Counting the bound states of a Hulthén potential with exponential terms

(a) A particle in three dimensions has H = −∇² + V with V = −1/(e^r − 1) − e^(−r) (ħ²/2m = 1). How many levels E₀ < E₁ < … lie below the continuum among s states? Also enclose the highest of them.
(b) As in (a), with V = −6/(e^r − 1) − e^(−r).

Bounds are rounded outwards (lower ones down, upper ones up). Gaps and percentages come from the rounded numbers as printed.

(a) All levels below are those among s states. On u = rψ, with u(0) = 0, H acts as −u″ + Vu. Put z = 1 − e^(−r) ∈ (0, 1), so that z′ = 1 − z and V = z − 1/z. The continuum starts at 0, which is also the min–max value of any level that doesn't exist.

The Hulthén potential V₀ = −3/z has levels eₙ = −(3 + (n + 1)²)²/(2n + 2)² while (n + 1)² < 3, and a continuum from −3. Since
  z(V − V₀ − 3) = 2 − 3z + z² = (1 − z)(2 − z) ≥ 0
min–max gives E₁ ≥ −3 + 3 = 0. So there is at most one level among s states.

Take u = (1 + 2z/5)φ with φ = z e^(−3r/10), so that u′/φ = 1/z − 1/2 − 23z/25. Averaging over the normalized φ², ⟨zⁿ⁺¹⟩/⟨zⁿ⟩ = 5(n + 3)/(5n + 18), so ⟨1/z²⟩ = 52/25, ⟨1/z⟩ = 13/10, ⟨z⟩ = 5/6, ⟨z²⟩ = 50/69 and ⟨z³⟩ = 625/966. Then
  norm = ⟨1 + 4z/5 + 4z²/25⟩ = 1 + 2/3 + 8/69 = 41/23
  kinetic = ⟨1/z² − 1/z − 159/100 + 23z/25 + 529z²/625⟩ = 52/25 − 13/10 − 159/100 + 23/30 + 46/75 = 57/100
  potential = ⟨−1/z − 4/5 + 21z/25 + 4z²/5 + 4z³/25⟩ = −13/10 − 4/5 + 7/10 + 40/69 + 50/483 = −577/805
and E₀ ≤ (57/100 − 577/805)/(41/23) = −2363/28700 < −0.08233. That is below 0, so the count among s states is exactly one.

For real W(r), integrating ‖u′ + Wu‖² by parts gives H = A†A + U, with A = d/dr + W and U = V + W′ − W² (it is enough to treat u that vanish near r = 0). As A†A ≥ 0, E₀ ≥ inf U, and a number lies under U if the difference can be written with no negative term. With W = a/z + b + kz, U = −(a² + a)/z² + (−2ab + a − 1)/z − 2ak − b² + k + (−2bk − k + 1)z − k²z², and inf U is largest near a = −1.00, b = 1.01 and k = 0.275. For W = −1/z + 101/100 + 7z/25,
  W′ = 1/z² − 1/z + 7/25 − 7z/25 and W² = 1/z² − 101/(50z) + 4601/10000 + 707z/1250 + 49z²/625
  U = 1/(50z) − 1801/10000 + 193z/1250 − 49z²/625
  z(U + 169/2000) = 1/50 − 239z/2500 + 193z²/1250 − 49z³/625 = (1 − z)[(49/625)(z − 1/2)² + 3z/1250] + 1/2500 ≥ 0
so E₀ ≥ −169/2000 = −0.0845.

So −0.08450 ≤ E₀ ≤ −0.08233, a gap of 2.6% of its binding energy. Numerically (uncertified) E₀ ≈ −0.082483. On the same scale the lower bound misses it by 2.4%, and the upper by 0.19%.

(b) Put z = 1 − e^(−r) ∈ (0, 1), so that z′ = 1 − z and V = −6/z + 5 + z.

The Hulthén potential V₀ = −9/z has levels eₙ = −(9 + (n + 1)²)²/(2n + 2)² while (n + 1)² < 9, and a continuum from −9. Since
  z(V − V₀ − 9) = 3 − 4z + z² = (1 − z)(3 − z) ≥ 0
min–max gives E₂ ≥ −9 + 9 = 0. So there are at most two levels among s states.

Take φ = z e^(−r/2) and the orthogonal χ = (z − 3/4)φ. Matrix elements are taken as (g, Hh) = ∫(g′h′ + Vgh). Averaging over the normalized φ², ⟨zⁿ⁺¹⟩/⟨zⁿ⟩ = (n + 3)/(n + 4), so ⟨1/z²⟩ = 3, ⟨1/z⟩ = 3/2, ⟨z⟩ = 3/4, ⟨z²⟩ = 3/5 and ⟨z³⟩ = 1/2. Then
  (φ, Hφ) = ⟨1/z² − 9/z + 29/4 + z⟩ = 3 − 27/2 + 29/4 + 3/4 = −5/2
  (φ, Hχ) = ⟨−3/(4z²) + 35/(4z) − 271/16 + 8z + z²⟩ = −9/4 + 105/8 − 271/16 + 6 + 3/5 = 43/80
  (χ, Hχ) = ⟨9/(16z²) − 129/(16z) + 1621/64 − 457z/16 + 39z²/4 + z³⟩ = 27/16 − 387/32 + 1621/64 − 1371/64 + 117/20 + 1/2 = −3/20
  ‖χ‖² = ⟨9/16 − 3z/2 + z²⟩ = 9/16 − 9/8 + 3/5 = 3/80
The Ritz values solve (E + 5/2)(E + 4) = 1849/240, so E₀ ≤ −13/4 − √((3/4)² + 1849/240) = −13/4 − 2√465/15 < −6.125 and E₁ ≤ −13/4 + √((3/4)² + 1849/240) = 2√465/15 − 13/4 < −0.374. That is below 0, so the count among s states is exactly two.

The Hulthén potential V₀ = −20/(3z) has levels eₙ = −(20/3 + (n + 1)²)²/(2n + 2)² while (n + 1)² < 20/3, and a continuum from −20/3. Since
  z(V − V₀ − 53/8) = 2/3 − 13z/8 + z² = (z − 13/16)² + 5/768 ≥ 0
min–max gives E₁ ≥ −64/9 + 53/8 = −35/72.

So −0.487 ≤ E₁ ≤ −0.374, a gap of 29% of its binding energy. Numerically (uncertified) E₁ ≈ −0.3867. On the same scale the lower bound misses it by 26%, and the upper by 3.3%.